A spin-1 Coulomb problem with Weyl spin–orbit coupling, in a Zeeman field

In effective atomic units, H = ½p² + 0.6S·p − ½S_z − 1/r, with spin-1 matrices S. Enclose E, the lowest level with J_z = L_z + S_z = 0, in the 3D continuum.

Bounds are rounded outwards (lower ones down, upper ones up). Gaps and percentages come from the printed numbers.

Without the attraction, H₀ has the lowest band ½p² − √((0.6p_x)² + (0.6p_y)² + (0.6p_z − 0.5)²). At its minimum the spin lies along the field, and the energy is E₀ = −0.6²/2 − 0.5 = −0.68.

Absorbing the coupling into a matrix gauge field costs at most (0.36 + 0.36)/2, so the diamagnetic inequality gives E ≥ −0.5 − 0.36 − 0.5 = −1.36. Giving 0.31p² to the attraction puts its lowest level in this sector, n = 1, at −0.5/0.62. Then the band of H₀ − 0.31p² starts at −0.6²/0.76 − 0.5 = −37/38. Together, E ≥ −1.7802. From above, the trial function e^(−λr) with nℓ, m, spin = 1s, 0, 0 has ⟨H⟩ = 0.5λ² − λ, and λ = 1 gives E ≤ −0.5.

To prove E ≥ ε, show that H − ε has no negative eigenvalue. For a share t of the kinetic energy, write H − ε = [t(p² + λ²)/2 − 1/r] + W. The bracket is diagonal in the Sturmians, which are Coulomb functions with the common exponent λ and ⟨1/r⟩ = 1, here times i^ℓ. Its entries are tλn − 1, with n = radial nodes + ℓ + 1, so only the first few are negative. If W ≥ 0, then W ≥ WP(PWP)⁻¹PW for any projector P (Aronszajn), and with P on a few Sturmians that leaves a finite matrix. For one function φ, with w = ⟨s, Wφ⟩ on each Sturmian s, the determinant changes sign, so that one negative eigenvalue is lifted, if ⟨φ, Wφ⟩ + Σw²/(tλn − 1) < 0. Sturmians left out of a table have w = 0.

Take t = 0.48, λ = 1.3 and ε = −1.27. Then the band of H₀ − 0.24p² starts at −0.6²/1.04 − 0.5 = −11/13. That is at least ε + tλ²/2 = −0.8644, so W ≥ 0. For the single Sturmian φ with nℓ, m, spin = 1s, 0, 0, which S_z annihilates,
  Wφ = [0.676/r + 0.425 + 0.6S·p]φ.
The table has each operator's element between s and φ at λ = 1. By scaling, w is their sum with the weights 0.425/1.3 ≈ 0.32692 and 0.6, plus 0.676 for s = φ.
s (nℓ, m, spin) | overlap | S·p | w | tλn − 1 | w²/(tλn − 1)
1s, 0, 0 | 1 | 0 | 1.0029 | −0.376 | −2.6750
2s, 0, 0 | −√2/2 | 0 | −0.23117 | 0.248 | 0.21548
2p, 1, −1 | 0 | −√2/2 | −0.42426 | 0.248 | 0.72579
2p, −1, +1 | 0 | √2/2 | 0.42426 | 0.248 | 0.72579
The last column and ⟨φ, Wφ⟩ = 1.0029 add up to −0.0050 < 0. That lifts the bracket's only negative entry, so E ≥ −1.27.

Now P takes all Sturmians with n ≤ N. The upper bound is Rayleigh–Ritz's in the same shells, with its own λ, and both are checked in interval arithmetic.
N | functions | λ | t | lower | upper | gap/binding | seconds, given λ
1 | 1 | 1.3 | 0.48 | −1.27 | −0.50 | 2.8 | 0.009
2 | 5 | 1.2 | 0.38 | −1.09 | −0.856 | 0.86 | 0.009
3 | 12 | 1.2 | 0.31 | −0.985 | −0.936 | 0.18 | 0.009
5 | 35 | 1 | 0.35 | −0.95331 | −0.95235 | 0.0035 | 0.01
7 | 70 | 1 | 0.35 | −0.9527573 | −0.9527404 | 6.2e-5 | 0.02
10 | 145 | 1 | 0.35 | −0.952748666 | −0.952748626 | 1.5e-7 | 0.03
The binding energy obeys 0.272748626 ≤ E₀ − E ≤ 0.272748666, and relative gaps use its lower end. The earlier lower bounds fall short of the best upper one by 149% (diamagnetic inequality), 303% (shared kinetic energy) and 116% (one-function projection).

Perturbation theory from −1/2 adds −0.36 (ℓ = 1) at second order. Its total, −0.8600, is above the best upper bound by 34% of the binding energy.

Keeping only the lowest angular momenta, at N = 7 and the same λ, with t searched afresh:
max ℓ | its weight in ψ at N = 10 (uncertified) | lower | upper
0 | 0.3481 | −1.28 | −0.50
1 | 0.4655 | −1.053 | −0.867
2 | 0.1578 | −0.976 | −0.941
3 | 0.0254 | −0.9553 | −0.9512
4 | 0.0029 | −0.95296 | −0.95259

The best Ritz function's moments (uncertified), with the first trial's in brackets, are ⟨1/r⟩ ≈ 0.750 (1.00), ⟨r⟩ ≈ 2.08 (1.50), ⟨S·p⟩ ≈ −0.945 (0) and ⟨S_z⟩ ≈ 0.588 (0).

Other levels, bounded the same way:
sector | level | lower | upper | level − E ≥ | ≤
J_z = 1 | 1 | −1.26249 | −1.26245 | −0.30975 | −0.30970
J_z = 2 | 1 | −0.85432 | −0.85431 | 0.09842 | 0.09844
J_z = −1 | 1 | −0.77502 | −0.77501 | 0.17772 | 0.17774

The sector's lowest level of H + gS_z is concave in g, and its slope is the mean ⟨S_z⟩. So the chords between lower bounds at ±g and E ≤ −0.952748626 enclose that mean.
g | lower at g | lower at −g | mean ≥ | ≤
0.1 | −0.900747270 | −1.017757234 | 0.52 | 0.66
0.01 | −0.946935463 | −0.958693577 | 0.581 | 0.595
0.002 | −0.951575433 | −0.953927171 | 0.5865 | 0.5893